Bazley's projection for a perturbed oscillator in two dimensions

(a) A particle in two dimensions has H = −∇² + V with V = V₀ + P, V₀ = r²/4 and P = 6r²/(r² + 4) (ħ²/2m = 1). E₀ is its lowest energy with angular momentum ℓ = 1. Bound E₀ from below using only matrix elements of 1/P.
(b) As in (a), with V₀ = 4r².

Bounds are rounded outwards (lower ones down, upper ones up). Gaps and percentages come from the rounded numbers as printed.

(a) Writing ψ = re^(iθ)f(r) makes f a radial function in 4 dimensions, with ∇²f = f″ + 3f′/r and weight r³.

With V₀ alone the levels are eₙ = (1/2)(4n + 4), so E₀ ≥ 2. As P > 0, Cauchy–Schwarz gives P ≥ Σ|φᵢ⟩(M⁻¹)ᵢⱼ⟨φⱼ| over the first few eigenfunctions, with Mᵢⱼ = (φᵢ, φⱼ/P). This leaves all other levels unmoved. Here 1/P = 1/6 + 2/(3r²). In units of ‖φ₀‖², integrals are averages over e^(−r²/2), with ⟨rⁿ⁺²⟩/⟨rⁿ⟩ = n + 4.

Start with φ₀ = e^(−r²/4):
  M₀₀ = ⟨2/(3r²) + 1/6⟩ = 1/3 + 1/6 = 1/2
The lowest level moves to 2 + 2 = 4, but e₁ = 4 stays put and caps the bound.

Add φ₁ = (1 − r²/4)e^(−r²/4), of energy 4 and squared norm 1/2:
  M₀₁ = ⟨2/(3r²) − r²/24⟩ = 1/3 − 1/6 = 1/6
  M₁₁ = ⟨2/(3r²) − 1/6 − r²/24 + r⁴/96⟩ = 1/3 − 1/6 − 1/6 + 1/4 = 1/4
On this span the operator is diag(e) + M⁻¹diag(‖φ‖²) = [[32/7, −6/7], [−12/7, 46/7]]. Its characteristic equation 7E² − 78E + 200 = 0 has no root below 4, which is under e₂ = 6 and so bounds E₀.

Add φ₂ = (1 − r²/2 + r⁴/24)e^(−r²/4), of energy 6 and squared norm 1/3:
  M₀₂ = ⟨2/(3r²) − 1/6 − r²/18 + r⁴/144⟩ = 1/3 − 1/6 − 2/9 + 1/6 = 1/9
  M₁₂ = ⟨2/(3r²) − 1/3 − r²/72 + r⁴/48 − r⁶/576⟩ = 1/3 − 1/3 − 1/18 + 1/2 − 1/3 = 1/9
  M₂₂ = ⟨2/(3r²) − 1/2 + r²/18 + r⁴/36 − 5r⁶/864 + r⁸/3456⟩ = 1/3 − 1/2 + 2/9 + 2/3 − 10/9 + 5/9 = 1/6
On this span the operator is diag(e) + M⁻¹diag(‖φ‖²) = [[200/43, −30/43, −12/43], [−60/43, 310/43, −48/43], [−36/43, −72/43, 384/43]]. Its characteristic equation 43E³ − 894E² + 5864E − 12000 = 0 has no root below 4.13, which is under e₃ = 8 and so bounds E₀.

Upper bound. Take f = (4 + r²)φ with φ = e^(−3r²/5), where the prefactor cancels the denominator of P. Averaging over the normalized φ², ⟨rⁿ⁺²⟩/⟨rⁿ⟩ = 5(n + 4)/12, so ⟨r²⟩ = 5/3, ⟨r⁴⟩ = 25/6 and ⟨r⁶⟩ = 125/9. Then
  norm = ⟨r⁴ + 8r² + 16⟩ = 25/6 + 40/3 + 16 = 67/2
  kinetic = ⟨36r⁶/25 + 168r⁴/25 + 196r²/25⟩ = 20 + 28 + 196/15 = 916/15
  potential = ⟨r⁶/4 + 8r⁴ + 28r²⟩ = 125/36 + 100/3 + 140/3 = 3005/36
and E₀ ≤ (916/15 + 3005/36)/(67/2) = 26017/6030 < 4.315.

So 4.130 ≤ E₀ ≤ 4.315, a gap of 8.1% of the shift that P causes (2.28). Numerically (uncertified) E₀ ≈ 4.2755. On the same scale the lower bounds 2.000, 4.000, 4.000 and 4.130 miss it by 100%, 12%, 12% and 6.4%, and the upper by 1.7%.

(b) With V₀ alone the levels are eₙ = 2(4n + 4), so E₀ ≥ 8. Here 1/P = 1/6 + 2/(3r²). In units of ‖φ₀‖², integrals are averages over e^(−2r²), with ⟨rⁿ⁺²⟩/⟨rⁿ⟩ = (n + 4)/4.

Start with φ₀ = e^(−r²):
  M₀₀ = ⟨2/(3r²) + 1/6⟩ = 4/3 + 1/6 = 3/2
The lowest level moves to 8 + 2/3 = 26/3, which is under e₁ = 16 and so bounds E₀.

Add φ₁ = (1 − r²)e^(−r²), of energy 16 and squared norm 1/2:
  M₀₁ = ⟨2/(3r²) − 1/2 − r²/6⟩ = 4/3 − 1/2 − 1/6 = 2/3
  M₁₁ = ⟨2/(3r²) − 7/6 + r²/3 + r⁴/6⟩ = 4/3 − 7/6 + 1/3 + 1/4 = 3/4
On this span the operator is diag(e) + M⁻¹diag(‖φ‖²) = [[446/49, −24/49], [−48/49, 838/49]]. Its characteristic equation 49E² − 1284E + 7604 = 0 has no root below 9.042, which is under e₂ = 24 and so bounds E₀.

Add φ₂ = (1 − 2r² + 2r⁴/3)e^(−r²), of energy 24 and squared norm 1/3:
  M₀₂ = ⟨2/(3r²) − 7/6 + r²/9 + r⁴/9⟩ = 4/3 − 7/6 + 1/9 + 1/6 = 4/9
  M₁₂ = ⟨2/(3r²) − 11/6 + 23r²/18 − r⁶/9⟩ = 4/3 − 11/6 + 23/18 − 1/3 = 4/9
  M₂₂ = ⟨2/(3r²) − 5/2 + 26r²/9 − 8r⁴/9 − 4r⁶/27 + 2r⁸/27⟩ = 4/3 − 5/2 + 26/9 − 4/3 − 4/9 + 5/9 = 1/2
On this span the operator is diag(e) + M⁻¹diag(‖φ‖²) = [[5642/619, −264/619, −48/619], [−528/619, 10978/619, −480/619], [−144/619, −720/619, 15738/619]]. Its characteristic equation 619E³ − 32358E² + 521828E − 2532936 = 0 has no root below 9.0702, which is under e₃ = 32 and so bounds E₀.

Upper bound. Take f = (4 + r²)φ with φ = e^(−13r²/10), where the prefactor cancels the denominator of P. Averaging over the normalized φ², ⟨rⁿ⁺²⟩/⟨rⁿ⟩ = 5(n + 4)/26, so ⟨r²⟩ = 10/13, ⟨r⁴⟩ = 150/169 and ⟨r⁶⟩ = 3000/2197. Then
  norm = ⟨r⁴ + 8r² + 16⟩ = 150/169 + 80/13 + 16 = 3894/169
  kinetic = ⟨169r⁶/25 + 1092r⁴/25 + 1764r²/25⟩ = 120/13 + 504/13 + 3528/65 = 6648/65
  potential = ⟨4r⁶ + 38r⁴ + 88r²⟩ = 12000/2197 + 5700/169 + 880/13 = 234820/2197
and E₀ ≤ (6648/65 + 234820/2197)/(3894/169) < 9.0776.

So 9.0702 ≤ E₀ ≤ 9.0776, a gap of 0.69% of the shift that P causes (1.07). Numerically (uncertified) E₀ ≈ 9.07252. On the same scale the lower bounds 8.0000, 8.6666, 9.0420 and 9.0702 miss it by 100%, 38%, 2.9% and 0.22%, and the upper by 0.47%.